Building the Kantorovich potential of three electrons on 10 sites of a square lattice

A finite lattice model has three electrons, at most one per site. The sites are A (2,0), B (3,0), C (3,1), D (1,2), E (2,2), F (3,2), G (0,3), H (1,3), J (2,3), K (3,3):

      A B
        C
    D E F
  G H J K

The softened Coulomb pair energy 200/√(r² + 2) is rounded to w = 115, 100, 82, 76, 63, 60, 58, 52, 45 at squared distances r² = 1, 2, 4, 5, 8, 9, 10, 13, 18. The mean occupations are ρ = A 0.2, B 0.4, C 0.2, D 0.5, E 0.3, F 0.1, G 0.1, H 0.4, J 0.5, K 0.3. A plan is a mixture of configurations (lists of occupied sites) with these means, and V is the least mean repulsion of any plan. No quantum state with these occupations has less.

The pair energies are
    B   C  D   E   F   G   H   J   K
A 115 100 76  82  76  52  58  60  58
B     115 63  76  82  45  52  58  60
C         76 100 115  52  63  76  82
D            115  82 100 115 100  76
E                115  76 100 115 100
F                     58  76 100 115
G                        115  82  60
H                            115  82
J                                115

Given any potential u on the sites, call a configuration's repulsion minus its sum of u its net energy. If c is the lowest of the 120 net energies, averaging gives V ≥ c + Σ u_i ρ_i. Start from the Hartree potential Σ_{j≠i} w_ij ρ_j, rounded: u = A 212, B 181, C 239, D 227, E 271, F 267, G 222, H 234, J 234, K 228. The lowest is AFG, with c = 186 − 212 − 267 − 222 = −515, so V ≥ −515 + 685.3 = 170.3.

If every lowest configuration has at most k electrons in a set S, but ρ(S) > k, raising u on S by δ gains δ(ρ(S) − k), until a fuller configuration ties. Each step scans many sets for an S with a large gain. It lists the configurations that are lowest, then one that ties with them soonest and its present net energy.
1. S = BDJ has ρ = 1.4 but gets none from AFG. BFG has 1 there, at 185 − 181 − 267 − 222 = −485, so δ = 30. Now u = (212, 211, 239, 257, 271, 267, 222, 234, 264, 228), c = −515, V ≥ 212.3.
2. S = EHJK has ρ = 1.5 but gets at most 1 from AFG, BFG, CGJ. BEJ has 2 there, at 249 − 211 − 271 − 264 = −497, so δ = 18. Now u = (212, 211, 239, 257, 289, 267, 222, 252, 282, 246), c = −533, V ≥ 221.3.
3. S = HK has ρ = 0.7 but gets none from BEJ, CGJ. BEH has 1 there, at 228 − 211 − 289 − 252 = −524, so δ = 9. Now u = (212, 211, 239, 257, 289, 267, 222, 261, 282, 255), c = −533, V ≥ 227.6.
4. S = AD has ρ = 0.7 but gets none from BEH, BEJ, BHK, CGJ. AFH has 1 there, at 210 − 212 − 267 − 261 = −530, so δ = 3. Now u = (215, 211, 239, 260, 289, 267, 222, 261, 282, 255), c = −533, V ≥ 229.7.
5. S = CDEFK has ρ = 1.4 but gets 1 from AFH, AHK, BEH, BEJ, BHK, CGJ. EGK has 2 there, at 236 − 289 − 222 − 255 = −530, so δ = 3. Now u = (215, 211, 242, 263, 292, 270, 222, 261, 282, 258), c = −536, V ≥ 230.9.
6. S = D has ρ = 0.5 but gets none from AFH, AHK, BEH, BEJ, BHK, CGJ, EGK. BDJ has 1 there, at 221 − 211 − 263 − 282 = −535, so δ = 1. Now u = (215, 211, 242, 264, 292, 270, 222, 261, 282, 258), c = −536, V ≥ 231.4.
7. S = DEFHJK has ρ = 2.1 but gets at most 2 from AFH, AHK, BDJ, BEH, BEJ, BHK, CDJ, CGJ, EGK. DFJ has 3 there, at 282 − 264 − 270 − 282 = −534, so δ = 2. Now u = (215, 211, 242, 266, 294, 272, 222, 263, 284, 260), c = −540, V ≥ 231.6.

The lowest configurations can now be mixed into ρ, and such a plan attains the bound:
probability | configuration | repulsion | sum of u
0.2 | AHK | 58 + 58 + 82 = 198 | 738
0.2 | BDJ | 63 + 58 + 100 = 221 | 761
0.2 | BEH | 76 + 52 + 100 = 228 | 768
0.2 | CDJ | 76 + 76 + 100 = 252 | 792
0.1 | DFJ | 82 + 100 + 100 = 282 | 822
0.1 | EGK | 76 + 100 + 60 = 236 | 776
Hence V = 0.2·198 + 0.2·221 + 0.2·228 + 0.2·252 + 0.1·282 + 0.1·236 = 231.6, which is 110.81 below the mean field, Σ_{i<j} w_ij ρ_i ρ_j = 342.41. Relative to that 110.81, the gap was 55% initially, 9.3% after step 2, 1.7% after step 4 and 0.18% after step 6.